Bounds on the lowest ²Σ⁺ and ⁴Π levels of BHeH⁵⁺ (line, R = 0.6 bohr)

Three electrons move in the continuum around fixed nuclei: B, H and He lie on a line in that order, with spacing R, where R = 0.6. In atomic units Ĥ = h₁ + h₂ + h₃ + 1/r₁₂ + 1/r₁₃ + 1/r₂₃, with h = −∇²/2 − 5/r_B − 1/r_H − 2/r_He. Energies omit the nuclear repulsion, 2/0.6 + 5/0.6 + 10/1.2 = 20. The point group is C∞v, of whose rotations about the z axis only multiples of 45° are used to sort the states. In each of the sectors ²Σ⁺ (totally symmetric) and ⁴Π (transforming like x), the levels are E₀ ≤ E₁ ≤ …, with each multiplet counted once. Enclose E₀.

Bounds are rounded outwards (lower ones and ρ down, upper ones up). Percentage gaps come from the printed numbers.

The simplest bound unites the centres. With the hydrogen-like g_A = −∇²/2 − 8/r_A, h = (5/8)g_B + (1/8)g_H + (1/4)g_He, so dropping the repulsion and filling each g's shells gives at least −72 for doublets (1s² 2s) and −48 for quartets (1s 2s 2p). The states of h below −1.65 are counted by the eigenvalues above 1 of its Birman–Schwinger kernel. Expanding that in 1950 Sturmians, with a bound on the rest, shows that eigenvalue number 30 is at most 0.974, so there are only 29: 9×σ + 6×π + 3×δ + φ. Gaussian orbitals |i⟩ approximate those, and 4×σ + 2×π more allow for correlation. Bounds on their residuals prove h ≥ Σ eᵢ|i⟩⟨i| − 1.65(1 − P), where P projects on all 37. These are the main ones used below, with their radius about the centre of charge, their mean inverse distance from each kind of centre (which shows where they sit) and their e:

orbital | √⟨r²⟩ | ⟨1/r_B⟩ | ⟨1/r_H⟩ | ⟨1/r_He⟩ | e
1σ | 0.489 | 4.97 | 1.75 | 0.86 | −15.890
2σ | 0.783 | 1.36 | 2.16 | 2.08 | −8.184
1π | 0.947 | 1.39 | 1.24 | 0.86 | −5.801
3σ | 1.25 | 1.35 | 1.01 | 0.70 | −5.133
4σ | 1.1 | 1.24 | 1.25 | 1.57 | −4.646
2π | 1.4 | 0.85 | 0.88 | 0.90 | −3.586
5σ | 1.7 | 0.74 | 0.88 | 0.82 | −3.486
1δ | 1.6 | 0.74 | 0.73 | 0.63 | −3.121
3π | 2.1 | 0.69 | 0.65 | 0.52 | −2.867
1φ | 2.5 | 0.46 | 0.46 | 0.43 | −1.894

Without repulsion a configuration has its bare energy, the sum of its e. Bazley's projection restores part of the repulsion: by Cauchy–Schwarz, 1/r₁₂ is at least the operator that is (Q r₁₂ Q)⁻¹ on a set Q of orbital pairs and 0 elsewhere. One use of it is to split Ĥ into pairs, as half the sum of hᵢ + hⱼ + 2/rᵢⱼ. Each term is then above −21.973 (³Σ⁺) as a triplet and −26.589 (¹Σ⁺) as a singlet. That gives (3/4)(−21.973 − 26.589) ≥ −36.422 for doublets, which have on average 3/2 pairs of each kind, and (3/2)(−21.973) ≥ −32.960 for quartets, whose three pairs are all triplets. With the three projected repulsions kept together, a state with an electron outside P is only known to lie above the other two electrons' bound plus that electron's −1.65. That is a ceiling on the bounds, at −29.095 − 1.65 = −30.745 for doublets and −22.993 − 1.65 = −24.643 for quartets. With all pairs in Q, the sectors with the lowest bounds are:

sector | lowest configuration | bare | configurations | E₀ ≥
²Σ⁺ | (1σ)² 2σ | −15.890 − 15.890 − 8.184 = −39.964 | 1933 | −35.103
²Π | (1σ)² 1π | −15.890 − 15.890 − 5.801 = −37.581 | 2816 | −32.651
²Δ | (1σ)² 1δ | −15.890 − 15.890 − 3.121 = −34.901 | 2081 | −30.941
²Φ | (1σ)² 1φ | −15.890 − 15.890 − 1.894 = −33.674 | 1402 | ceiling
⁴Π | 1σ 2σ 1π | −15.890 − 8.184 − 5.801 = −29.875 | 1313 | −26.793
⁴Σ⁺ | 1σ 2σ 3σ | −15.890 − 8.184 − 5.133 = −29.207 | 797 | −26.424
⁴Δ | 1σ 2σ 1δ | −15.890 − 8.184 − 3.121 = −27.195 | 955 | −24.877
⁴Σ⁻ | 1σ (1π)² | −15.890 − 5.801 − 5.801 = −27.492 | 667 | ceiling
⁴Φ | 1σ 2σ 1φ | −15.890 − 8.184 − 1.894 = −25.968 | 634 | ceiling

The next bare energies in ²Σ⁺ are (1σ)² 3σ at −36.913, (1σ)² 4σ at −36.426 and (1σ)² 5σ at −35.266. The next bare energies in ⁴Π are 1σ 2σ 2π at −27.660, 1σ 2σ 3π at −26.941 and 1σ 1π 3σ at −26.824. With Q limited to pairs of the lowest orbitals (48 s in all), the ceiling and the first two levels' bounds are:

orbitals | ²Σ⁺ ceiling | E₀ ≥ | E₁ ≥ | ⁴Π ceiling | E₀ ≥ | E₁ ≥
2 | −31.118 | −35.658 | −34.602 | −24.752 | −28.904 | −26.826
4 | −31.111 | −35.649 | −34.595 | −24.752 | −27.053 | −26.689
5 | −31.080 | −35.597 | −34.077 | −24.733 | −27.030 | −26.670
8 | −31.044 | −35.507 | −32.881 | −24.701 | −26.971 | −25.919
13 | −31.035 | −35.482 | −32.610 | −24.694 | −26.926 | −25.255
18 | −31.017 | −35.454 | −32.560 | −24.686 | −26.916 | −25.232
29 | −31.013 | −35.445 | −32.552 | −24.684 | −26.899 | −25.215
33 | −30.920 | −35.323 | −32.412 | −24.666 | −26.865 | −25.177
37 | −30.745 | −35.103 | −32.208 | −24.643 | −26.793 | −25.145

For a normalized ψ of K symmetrized correlated Gaussians, λ = ⟨Ĥ⟩ is an upper bound and r = (Ĥ − λ)ψ is the residual. If λ < ρ ≤ E₁, then (Ĥ − E₀)(Ĥ − ρ) ≥ 0, which gives Temple's E₀ ≥ λ − ‖r‖²/(ρ − λ). Even with half its kinetic energy, h is certified to stay above −31. So with T the electrons' kinetic energy and any s > 0, Ĥ + c ≥ (T + s)/2 for c = 93 + s/2. Dividing the product by Ĥ + c discounts the residual's short wavelengths, and gives the weighted bound E₀ ≥ λ − μ(ρ + c)/(ρ − λ) for a certified μ ≥ 2⟨r|(T + s)⁻¹|r⟩. Both norms are rounded up far enough to cover the rounding of λ.

²Σ⁺ has ρ = −32.21, s = 20 and c = 103:

K | λ | ‖r‖² | μ | Temple's bound | weighted bound | seconds
4 | −34.380 | 215 | 0.537 | −133.5 | −51.899 | 0.2
8 | −34.611 | 111 | 0.234 | −80.9 | −41.511 | 0.5
16 | −34.728 | 107 | 0.110 | −77.3 | −37.821 | 1.1
32 | −34.772 | 70.3 | 0.0367 | −62.3 | −35.787 | 3.2
64 | −34.787 | 32.7 | 0.00902 | −47.5 | −35.035 | 12
128 | −34.7907 | 15.9 | 0.00192 | −40.96 | −34.8434 | 43
256 | −34.7914 | 8.89 | 0.000399 | −38.24 | −34.8024 | 160

In the last row ρ − λ = 2.5814, so the weighted bound subtracts 0.000399·70.79/2.5814 ≤ 0.0110.

⁴Π has ρ = −25.145, s = 20 and c = 103 (its Gaussians also reach ⁴Φ, which Bazley's bound puts above −24.643):

K | λ | ‖r‖² | μ | Temple's bound | weighted bound | seconds
2 | −25.854 | 192 | 1.05 | −296.7 | −141.155 | 0.2
4 | −26.236 | 135 | 0.416 | −150.0 | −55.923 | 0.3
8 | −26.538 | 95.6 | 0.225 | −95.2 | −39.114 | 0.8
16 | −26.662 | 70.2 | 0.107 | −73.0 | −32.154 | 2.2
32 | −26.715 | 45.2 | 0.0387 | −55.6 | −28.635 | 6.3
64 | −26.731 | 24.9 | 0.0118 | −42.5 | −27.311 | 23
128 | −26.736 | 10.5 | 0.00296 | −33.34 | −26.881 | 77

In the last row ρ − λ = 1.591, so the weighted bound subtracts 0.00296·77.855/1.591 ≤ 0.145.

Here are the lower bounds together. In brackets is each one's gap to the best upper bound, relative to the ionization energy (the ion's ground energy, from a separate trial function, less this level's upper bound: −28.824 + 34.791 = 5.967 for ²Σ⁺) and the mean electron repulsion (2.949 for ⁴Π).

method | ²Σ⁺ | ⁴Π
united centres | −72 (624%) | −48 (721%)
bare | −39.964 (87%) | −29.875 (106%)
pairs | −36.422 (27%) | −32.960 (211%)
Bazley, 37 orbitals | −35.103 (5.2%) | −26.793 (1.9%)
Temple | −38.24 (58%) | −33.34 (224%)
weighted | −34.8024 (0.18%) | −26.881 (4.9%)
E₀ ∈ | [−34.8024, −34.7914] | [−26.793, −26.736]

⁴Π − ²Σ⁺ is in [7.9984, 8.0664], and the first row whose bound on ⁴Π proves that order is "bare". Adding 20 for the centres puts ²Σ⁺ above −14.803, at least 9.169 above separated ground-state B³⁺ + He⁺ + H⁺ (at most −(5 − 5/16)² − 2 ≤ −23.972, by a screened 1s² trial function). Adding 20 for the centres puts ⁴Π above −6.793, at least 8.207 above separated ground-state B⁴⁺ + He⁺ + H (−25/2 − 2 − 1/2 = −15). The lowest doublet is ²Σ⁺, as the same methods give ²Π ≥ −32.651, ²Δ ≥ −30.941 and at least −30.745 in every other sector. The lowest quartet is ⁴Π, as the same methods give ⁴Σ⁺ ≥ −26.424, ⁴Δ ≥ −24.877 and at least −24.643 in every other sector. The last trial functions have these means, which are not bounds (Σ runs over the electrons or their pairs, and equivalent centres are averaged):

state | kinetic energy | r₁₂ | Σ1/rᵢⱼ | Σ1/r_B | Σ1/r_H | Σ1/r_He
²Σ⁺ | 26.035 | 0.926 | 4.856 | 10.469 | 5.351 | 3.992
⁴Π | 19.541 | 1.20 | 2.949 | 7.340 | 4.810 | 3.859